A ladder of bounds on the lowest ¹A₁, ³A₁ and ³B₂ levels of LiH₃⁴⁺ (75° rhombus, R = 1.5 bohr)

Two electrons move in the continuum around fixed nuclei: H(1), Li, H(2) and H(3) go round a rhombus of side R, whose angle at H(1) is 75°, where R = 1.5. In atomic units Ĥ = h₁ + h₂ + 1/r₁₂, with h = −∇²/2 − 1/r_H(1) − 3/r_Li − 1/r_H(2) − 1/r_H(3). Energies omit the nuclear repulsion, 2·1/1.5 + 2·3/1.5 + 3/1.826 + 1/2.38 ≈ 7.396. The point group is C2v, with H(1) at (0, 1.19, −0.30), Li at (0, 0, 0.61), H(2) at (0, −1.19, −0.30) and H(3) at (0, 0, −1.22). In each of the sectors ¹A₁ (totally symmetric), ³A₁ and ³B₂ (transforming like y), the levels are E₀ ≤ E₁ ≤ …, with each multiplet counted once. Enclose E₀.

Bounds are rounded outwards (lower ones and ρ down, upper ones up). Percentage gaps come from the printed numbers.

The simplest bound unites the centres. With the hydrogen-like g_A = −∇²/2 − 6/r_A, h = (1/6)g_H(1) + (1/2)g_Li + (1/6)g_H(2) + (1/6)g_H(3), so dropping the repulsion and filling each g's shells gives at least −36 for singlets (1s²) and −22.5 for triplets (1s 2s). The states of h below −0.85 are counted by the eigenvalues above 1 of its Birman–Schwinger kernel. Expanding that in 2024 Sturmians, with a bound on the rest, shows that eigenvalue number 30 is at most 0.976, so there are only 29: 12×a₁ + 7×b₂ + 7×b₁ + 3×a₂. Gaussian orbitals |i⟩ approximate those, and 3×a₁ + b₂ + b₁ more allow for correlation. Bounds on their residuals prove h ≥ Σ eᵢ|i⟩⟨i| − 0.85(1 − P), where P projects on all 34. These are the main ones used below, with their radius about the centre of charge, their mean inverse distance from each kind of centre (which shows where they sit) and their e:

orbital | √⟨r²⟩ | ⟨1/r_H(1)⟩ | ⟨1/r_Li⟩ | ⟨1/r_H(3)⟩ | e
1a₁ | 0.809 | 0.68 | 2.97 | 0.56 | −6.405
2a₁ | 1.28 | 0.84 | 0.88 | 1.10 | −3.614
1b₂ | 1.42 | 0.95 | 0.81 | 0.61 | −3.238
3a₁ | 1.9 | 0.61 | 0.82 | 0.55 | −2.464
4a₁ | 1.9 | 0.61 | 0.69 | 0.91 | −2.223
2b₂ | 2.0 | 0.62 | 0.67 | 0.56 | −2.008
5a₁ | 2.2 | 0.58 | 0.62 | 0.53 | −1.838
3b₂ | 2.9 | 0.46 | 0.46 | 0.37 | −1.572
4b₂ | 3.0 | 0.45 | 0.41 | 0.44 | −1.218

¹A₁ has 15·16/2 (a₁⊗a₁) + 8·9/2 (b₂⊗b₂) + 8·9/2 (b₁⊗b₁) + 3·4/2 (a₂⊗a₂) = 198 configurations. ³A₁ has 15·14/2 (a₁⊗a₁) + 8·7/2 (b₂⊗b₂) + 8·7/2 (b₁⊗b₁) + 3·2/2 (a₂⊗a₂) = 164 configurations. ³B₂ has 15·8 (a₁⊗b₂) + 8·3 (b₁⊗a₂) = 144 configurations. Without repulsion a configuration has its bare energy, the sum of its e. A state with an electron outside P is only known to lie above −6.405 − 0.85 = −7.255, a ceiling on every bound from these orbitals. Bazley's projection restores part of the repulsion: by Cauchy–Schwarz, 1/r₁₂ is at least the operator that is (Q r₁₂ Q)⁻¹ on a set Q of configurations and 0 elsewhere, so that replacement lowers every level.

Alone in Q, a configuration is lifted by 1/⟨r₁₂⟩, which is less than its true ⟨1/r₁₂⟩, while the others stay at their bare energies. The lowest few are:

sector | configuration | bare | ⟨r₁₂⟩ | bare + 1/⟨r₁₂⟩ | ⟨1/r₁₂⟩
¹A₁ | (1a₁)² | −6.405 − 6.405 = −12.810 | 0.7390 | −11.46 | 1.85
¹A₁ | 1a₁ 2a₁ | −6.405 − 3.614 = −10.019 | 1.537 | −9.37 | 0.877
¹A₁ | 1a₁ 3a₁ | −6.405 − 2.464 = −8.869 | 1.728 | −8.29 | 0.783
¹A₁ | 1a₁ 4a₁ | −6.405 − 2.223 = −8.628 | 1.910 | −8.10 | 0.706
³A₁ | 1a₁ 2a₁ | −6.405 − 3.614 = −10.019 | 1.639 | −9.41 | 0.699
³A₁ | 1a₁ 3a₁ | −6.405 − 2.464 = −8.869 | 1.771 | −8.30 | 0.657
³A₁ | 1a₁ 4a₁ | −6.405 − 2.223 = −8.628 | 1.957 | −8.12 | 0.626
³A₁ | 1a₁ 5a₁ | −6.405 − 1.838 = −8.243 | 2.209 | −7.79 | 0.547
³B₂ | 1a₁ 1b₂ | −6.405 − 3.238 = −9.643 | 1.579 | −9.01 | 0.734
³B₂ | 1a₁ 2b₂ | −6.405 − 2.008 = −8.413 | 1.964 | −7.90 | 0.619
³B₂ | 1a₁ 3b₂ | −6.405 − 1.572 = −7.977 | 2.798 | −7.62 | 0.435
³B₂ | 1a₁ 4b₂ | −6.405 − 1.218 = −7.623 | 3.010 | −7.29 | 0.402

With Q made of all configurations of the lowest orbitals (66 s in all), each sector's first two levels are bounded as follows:

orbitals | size of Q in ¹A₁ | E₀ ≥ | E₁ ≥ | size of Q in ³A₁ | E₀ ≥ | E₁ ≥ | size of Q in ³B₂ | E₀ ≥ | E₁ ≥
1 | 1 | −11.457 | −10.019 | 0 | −10.019 | −8.869 | 0 | −9.643 | −8.413
2 | 3 | −11.428 | −9.335 | 1 | −9.409 | −8.869 | 0 | −9.643 | −8.413
3 | 4 | −11.426 | −9.332 | 1 | −9.409 | −8.869 | 2 | −9.009 | −8.413
4 | 5 | −11.423 | −9.331 | 1 | −9.409 | −8.869 | 2 | −9.009 | −8.413
6 | 12 | −11.396 | −9.314 | 6 | −9.394 | −8.307 | 4 | −9.003 | −8.413
9 | 21 | −11.386 | −9.299 | 12 | −9.386 | −8.307 | 10 | −8.993 | −7.977
13 | 34 | −11.381 | −9.292 | 21 | −9.382 | −8.304 | 21 | −8.981 | −7.886
29 | 140 | −11.367 | −9.282 | 111 | −9.375 | −8.290 | 105 | −8.974 | −7.868
31 | 167 | −11.339 | −9.274 | 136 | −9.368 | −8.278 | 119 | −8.971 | −7.868
34 | 198 | −11.260 | −9.249 | 164 | −9.361 | −8.270 | 144 | −8.963 | −7.850

For a normalized ψ of K symmetrized correlated Gaussians, λ = ⟨Ĥ⟩ is an upper bound and r = (Ĥ − λ)ψ is the residual. If λ < ρ ≤ E₁, then (Ĥ − E₀)(Ĥ − ρ) ≥ 0, which gives Temple's E₀ ≥ λ − ‖r‖²/(ρ − λ). Even with half its kinetic energy, h is certified to stay above −11.9. So with T the electrons' kinetic energy and any s > 0, Ĥ + c ≥ (T + s)/2 for c = 23.8 + s/2. Dividing the product by Ĥ + c discounts the residual's short wavelengths, and gives the weighted bound E₀ ≥ λ − μ(ρ + c)/(ρ − λ) for a certified μ ≥ 2⟨r|(T + s)⁻¹|r⟩. Both norms are rounded up far enough to cover the rounding of λ.

¹A₁ has ρ = −9.249, s = 5 and c = 26.3:

K | λ | ‖r‖² | μ | Temple's bound | weighted bound | seconds
4 | −11.055 | 23.0 | 0.121 | −23.8 | −12.198 | 0.3
8 | −11.098 | 13.2 | 0.0318 | −18.24 | −11.392 | 0.7
16 | −11.1111 | 6.51 | 0.00711 | −14.61 | −11.1763 | 1.5
32 | −11.11387 | 3.62 | 0.00106 | −13.06 | −11.12357 | 3.8
64 | −11.114275 | 1.35 | 0.000102 | −11.839 | −11.115208 | 10
128 | −11.1143122 | 0.446 | 8.89×10⁻⁶ | −11.354 | −11.1143935 | 30
256 | −11.1143151 | 0.288 | 1.32×10⁻⁶ | −11.269 | −11.1143272 | 120

In the last row ρ − λ = 1.8653151, so the weighted bound subtracts 1.32×10⁻⁶·17.051/1.8653151 ≤ 0.0000121.

³A₁ has ρ = −8.27, s = 5 and c = 26.3:

K | λ | ‖r‖² | μ | Temple's bound | weighted bound | seconds
4 | −9.244 | 17.8 | 0.129 | −27.6 | −11.632 | 0.3
8 | −9.309 | 11.6 | 0.0549 | −20.5 | −10.262 | 0.6
16 | −9.334 | 7.52 | 0.0177 | −16.41 | −9.634 | 1.4
32 | −9.3416 | 3.69 | 0.00314 | −12.79 | −9.3945 | 3.1
64 | −9.34282 | 1.38 | 0.000383 | −10.63 | −9.34926 | 8.8
128 | −9.342974 | 0.651 | 4.48×10⁻⁵ | −9.950 | −9.343727 | 28
256 | −9.342989 | 0.306 | 6.14×10⁻⁶ | −9.629 | −9.343093 | 100

In the last row ρ − λ = 1.072989, so the weighted bound subtracts 6.14×10⁻⁶·18.03/1.072989 ≤ 0.000104.

³B₂ has ρ = −7.85, s = 5 and c = 26.3:

K | λ | ‖r‖² | μ | Temple's bound | weighted bound | seconds
4 | −8.865 | 16.5 | 0.110 | −25.2 | −10.865 | 0.3
8 | −8.919 | 9.98 | 0.0367 | −18.26 | −9.553 | 0.7
16 | −8.933 | 5.13 | 0.00948 | −13.67 | −9.095 | 1.6
32 | −8.9376 | 2.71 | 0.00187 | −11.43 | −8.9694 | 3.3
64 | −8.93837 | 1.16 | 0.000224 | −10.01 | −8.94217 | 9.4
128 | −8.938452 | 0.518 | 2.91×10⁻⁵ | −9.415 | −8.938946 | 29
256 | −8.9384622 | 0.296 | 4.83×10⁻⁶ | −9.211 | −8.9385441 | 110

In the last row ρ − λ = 1.0884622, so the weighted bound subtracts 4.83×10⁻⁶·18.45/1.0884622 ≤ 0.0000819.

Here are the lower bounds together. In brackets is each one's gap to the best upper bound, relative to the ionization energy (the ion's ground energy, from a separate trial function, less this level's upper bound: −6.403 + 11.114 = 4.711 for ¹A₁, −6.403 + 9.342 = 2.939 for ³A₁, −6.403 + 8.938 = 2.535 for ³B₂).

method | ¹A₁ | ³A₁ | ³B₂
united centres | −36 (528%) | −22.5 (448%) | −22.5 (535%)
bare | −12.810 (36%) | −10.019 (23%) | −9.643 (28%)
Bazley, one configuration | −11.457 (7.3%) | −9.409 (2.2%) | −9.010 (2.8%)
Bazley, 34 orbitals | −11.260 (3.1%) | −9.361 (0.61%) | −8.963 (0.97%)
Temple | −11.269 (3.3%) | −9.629 (9.7%) | −9.211 (11%)
weighted | −11.1143272 (0.00026%) | −9.343093 (0.0035%) | −8.9385441 (0.0032%)
E₀ ∈ | [−11.1143272, −11.1143151] | [−9.343093, −9.342989] | [−8.9385441, −8.9384622]

³A₁ − ¹A₁ is in [1.7712221, 1.7713382], and the first row whose bound on ³A₁ proves that order is "bare". ³B₂ − ¹A₁ is in [2.1757710, 2.1758650], and the first row whose bound on ³B₂ proves that order is "bare". Adding at least 7.396 for the centres puts ¹A₁ above −3.719, at least 3.503 above separated ground-state Li⁺ + H⁺ + H⁺ + H⁺ (at most −(3 − 5/16)² ≤ −7.222, by a screened 1s² trial function). Adding at least 7.396 for the centres puts ³A₁ above −1.948, at least 3.052 above separated ground-state Li²⁺ + H + H⁺ + H⁺ (−9/2 − 1/2 = −5). The lowest triplet is ³A₁, as the same methods give ³B₂ ≥ −8.9385441, ³B₁ ≥ −8.447 and ³A₂ ≥ −7.682. The last trial functions have these means, which are not bounds (Σ runs over the electrons, and equivalent centres are averaged):

state | kinetic energy | r₁₂ | 1/r₁₂ | Σ1/r_H(1) | Σ1/r_Li | Σ1/r_H(3)
¹A₁ | 7.118 | 0.887 | 1.530 | 1.387 | 5.277 | 1.158
³A₁ | 5.978 | 1.76 | 0.645 | 1.496 | 3.755 | 1.707
³B₂ | 5.808 | 1.72 | 0.668 | 1.629 | 3.659 | 1.180